Classical Heisenberg spins on the bcc lattice, with J₁, J₃, J₄ and J₅

The infinite bcc lattice consists of the integer points (x, y, z) with all three coordinates even or all odd, with metric R² = x² + y² + z². Each site has a classical unit vector S in three dimensions, and H = Σ J Sᵢ·Sⱼ, counting each pair once, with couplings labelled by symmetry class.

class | R² | example | pairs per site
1 | 3 | (0,0,0) to (1,1,1) | 4
3 | 8 | (0,0,0) to (2,2,0) | 6
4 | 11 | (0,0,0) to (3,1,1) | 12
5 | 12 | (0,0,0) to (2,2,2) | 4

Bound the ground-state energy per site, E₀, for (J₁, J₃, J₄, J₅) = (−3, −1, 1, −1), (10, 4, −2, 1), (−4, 2, 1, 1) and (8, −4, 1, 3).

Decimal bounds are rounded outwards (lower ones down, upper ones up). The field that saturates the spins is rounded up, and gaps come from the printed bounds.

The Luttinger–Tisza method relaxes |S| = 1 on every site to ⟨|S|²⟩ = 1 on average. The energy is then a quadratic form in Fourier modes, so E₀ ≥ min λ(k), where λ is Λ = ½ Σ J e^(ik·r), summed over the separations r. Here k·r = ux + vy + wz.
Λ = 4J₁ cos u cos v cos w + 2J₃(cos 2u cos 2v + cos 2u cos 2w + cos 2v cos 2w) + 4J₄(cos 3u cos v cos w + cos u cos 3v cos w + cos u cos v cos 3w) + 4J₅ cos 2u cos 2v cos 2w

Symmetric points of the zone give:
k₁ = (0°, 0°, 0°): 4J₁ + 6J₃ + 12J₄ + 4J₅
k₂ = (180°, 0°, 0°): 6J₃ + 4J₅ − 4J₁ − 12J₄
k₃ = (90°, 90°, 0°): 4J₅ − 2J₃
k₄ = (90°, 90°, 90°): 6J₃ − 4J₅

For (−3, −1, 1, −1), in terms of each class's mean C = ⟨Sᵢ·Sⱼ⟩, the energy per site is E = −12C₁ − 6C₃ + 12C₄ − 4C₅ ≥ −34. A squared sum of the spins a, b, c, … of a cluster is never negative, and averaging it over the cluster's symmetry images constrains these means. Brackets give the classes of its pairs. Elaborate squares can do better than simple ones, but are listed only where they match the best bound from λ.
On the square a (0,−2,0), b (−2,0,0), c (2,0,0), d (0,2,0) [ab, ac, bd, cd in class 3; ad, bc in a further class 6, with R² = 16], ⟨|a − b − c + d|²⟩ = 4 − 8C₃ + 4C₆, so 1 − 2C₃ + C₆ ≥ 0. On the 6-site cluster a (0,0,0), b (2,0,0), c (−1,1,1), d (3,1,1), e (0,2,2), f (2,2,2) [ac, bd, ce, df in 1; ab, ef in a further class 2, with R² = 4; ae, bf in 3; ad, bc, cf, de in 4; af, be in 5; cd in 6], ⟨|a − b − c + d + e − f|²⟩ = 6 − 8C₁ + 4C₃ + 8C₄ − 4C₅ − 4C₂ − 2C₆, so 3 − 4C₁ + 2C₃ + 4C₄ − 2C₅ − 2C₂ − C₆ ≥ 0. On a (1,1,−1), b (2,0,0), c (2,2,0), d (−1,1,1), e (0,0,2), f (0,2,2) [ab, ac, de, df in 1; bc, ef in 2; ad, be, cf in 3; ae, af, bd, cd in 4; bf, ce in 5], ⟨|2a − b − c − 2d + e + f|²⟩ = 12 − 16C₁ − 12C₃ + 16C₄ − 4C₅ + 4C₂, so 3 − 4C₁ − 3C₃ + 4C₄ − C₅ + C₂ ≥ 0. Adding these three with weights 1, 1 and 2 cancels C₂ and C₆ and leaves 10 − 12C₁ − 6C₃ + 12C₄ − 4C₅ ≥ 0, or L₁ = 5 − 6C₁ − 3C₃ + 6C₄ − 2C₅ ≥ 0. So E + 10 = 2L₁ ≥ 0.
In floating point, λ = −10, −10, −2, −2 at the symmetric points. The least found is −10, at k₁ and k₂.
Collinear spins at azimuth k·r on the site at r, with k = (0°, 0°, 0°), all at polar angle 90° (as whenever none is given), have C = (1, 1, 1, 1) and E = −10. So E₀ = −10. Relative to the size of the upper bound, the gaps were 240% (bonds) and 0 (squares).

For (10, 4, −2, 1), E = 40C₁ + 24C₃ − 24C₄ + 4C₅ ≥ −92.
On the centred tetrahedron a (0,0,0), b (2,2,0), c (1,1,1), d (2,0,2), e (0,2,2) [ac, bc, cd, ce in 1; ab, ad, ae, bd, be, de in 3], ⟨|a + b + 2c + d + e|²⟩ = 8 + 16C₁ + 12C₃, so L₂ = 2 + 4C₁ + 3C₃ ≥ 0.
On the tetrahedron a (2,0,0), b (0,2,0), c (−1,−1,1), d (1,1,3) [ab in 3; ac, ad, bc, bd in 4; cd in 5], ⟨|a + b − c − d|²⟩ = 4 + 2C₃ − 8C₄ + 2C₅, so L₃ = 2 + C₃ − 4C₄ + C₅ ≥ 0.
On a (−1,−1,−1), b (2,0,0), c (0,2,0), d (1,1,1), e (0,0,2) [bd, cd, de in 1; bc, be, ce in 3; ab, ac, ae in 4; ad in 5], L₄ = ⟨|b + c + d + e − a|²⟩ = 5 + 6C₁ + 6C₃ − 6C₄ − 2C₅ ≥ 0.
On a (−1,1,−1), b (0,0,0), c (2,2,0), d (1,−1,1) [ab, bd in 1; bc in 3; ac, cd in 4; ad in 5], ⟨|a + b − c + d|²⟩ = 4 + 4C₁ − 2C₃ − 4C₄ + 2C₅, so L₅ = 2 + 2C₁ − C₃ − 2C₄ + C₅ ≥ 0. So E + 216/7 = (44/7)L₂ + (16/7)L₃ + (8/7)L₄ + 4L₅ ≥ 0.
Here λ = 44, 12, −4, 20 at the symmetric points. A numerical search suggests the line k = (q, 180° − q, 0). Along it, with t = cos 2q, λ = 28t² + 8t − 24, which is least at t = −1/7, where it is −172/7. The least found is −172/7, at k = (130.9°, 49.1°, 0°). A grid of N steps along each reciprocal period misses at most B(2π/N)²/8, where B sums bounds on Λ's second derivatives in those phases. With B = 312, the grids N = 8, 64, 8192 (refined only where needed, in interval arithmetic) have the least λ = −24, −24.5577, −24.5714, and so prove E₀ ≥ −48.1, −24.94, −24.5715, in 2 s.
Coplanar spins with k = (130.9°, 49.1°, 0°) have C = (−0.428686, −0.088305, 0.224419, 0.020343) and E ≤ −24.5714. So −24.5715 ≤ E₀ ≤ −24.5714. The gaps were 274% (bonds), 26% (squares) and 0.00041% (Luttinger–Tisza, all from the grid and rounding). The lower bound used only ⟨|S|²⟩ = 1, so it holds for every mode. The uniform mode has eigenvalue 44, so at magnetization M, E ≥ −24.5715 + 68.5715M², and a field h ≥ 137.15, which adds −hM, saturates the spins.

For (−4, 2, 1, 1), E = −16C₁ + 12C₃ + 12C₄ + 4C₅ ≥ −44.
On the sites of L₅, ⟨|a − b + c + d|²⟩ = 4 − 4C₁ − 2C₃ + 4C₄ + 2C₅, so L₆ = 2 − 2C₁ − C₃ + 2C₄ + C₅ ≥ 0.
On (0,0,0), (1,1,1), (2,2,2) [ab, bc in 1; ac in 5], L₇ = ⟨|a − b + c|²⟩ = 3 − 4C₁ + 2C₅ ≥ 0.
On the sites of L₂, ⟨|a + b − 2c + d + e|²⟩ = 8 − 16C₁ + 12C₃, so L₈ = 2 − 4C₁ + 3C₃ ≥ 0.
On the sites of L₃, ⟨|a + b + c + d|²⟩ = 4 + 2C₃ + 8C₄ + 2C₅, so L₉ = 2 + C₃ + 4C₄ + C₅ ≥ 0. So E + 43/3 = (2/3)L₆ + (1/3)L₇ + (10/3)L₈ + (8/3)L₉ ≥ 0.
Here λ = 12, 20, 0, 8 at the symmetric points. A numerical search suggests the line k = (q, 0, 0). Along it, with t = cos q, λ = 16t³ + 24t² − 20t − 8, which is least at t = 0.3165. The least found is −11.4186, at k = (71.5°, 0°, 0°). With B = 162, the grids N = 8, 64, 8192 have the least λ = −11.0711, −11.3972, −11.4186, and so prove E₀ ≥ −23.6, −11.60, −11.4187, in 0.7 s.
Coplanar spins with k = (71.5°, 0°, 0°) have C = (0.317305, −0.199090, −0.063172, −0.798636) and E ≤ −11.4185. So −11.4187 ≤ E₀ ≤ −11.4185. The gaps were 285% (bonds), 26% (squares) and 0.0018% (Luttinger–Tisza, all from the grid and rounding).

For (8, −4, 1, 3), E = 32C₁ − 24C₃ + 12C₄ + 12C₅ ≥ −80.
On (−2,0,0), (0,2,0), (1,1,1) [bc in 1; ab in 3; ac in 4], ⟨|2b + c − a|²⟩ = 6 + 4C₁ − 4C₃ − 2C₄, so L₁₀ = 3 + 2C₁ − 2C₃ − C₄ ≥ 0.
On the tetrahedron a (1,1,−1), b (0,2,0), c (−1,−1,1), d (2,0,2) [ab in 1; ad, bc, cd in 4; ac, bd in 5], ⟨|a + b + c + d|²⟩ = 4 + 2C₁ + 6C₄ + 4C₅, so L₁₁ = 2 + C₁ + 3C₄ + 2C₅ ≥ 0. So E + 56 = 6L₁₀ + 6L₁₁ + 14(1 + C₁) + 12(1 − C₃) ≥ 0.
Here λ = 32, −56, 20, −36 at the symmetric points. The least found is −56, at k₂.
Collinear spins with k = (180°, 0°, 0°) have C = (−1, 1, −1, 1) and E = −56. So E₀ = −56. The gaps were 43% (bonds) and 0 (squares).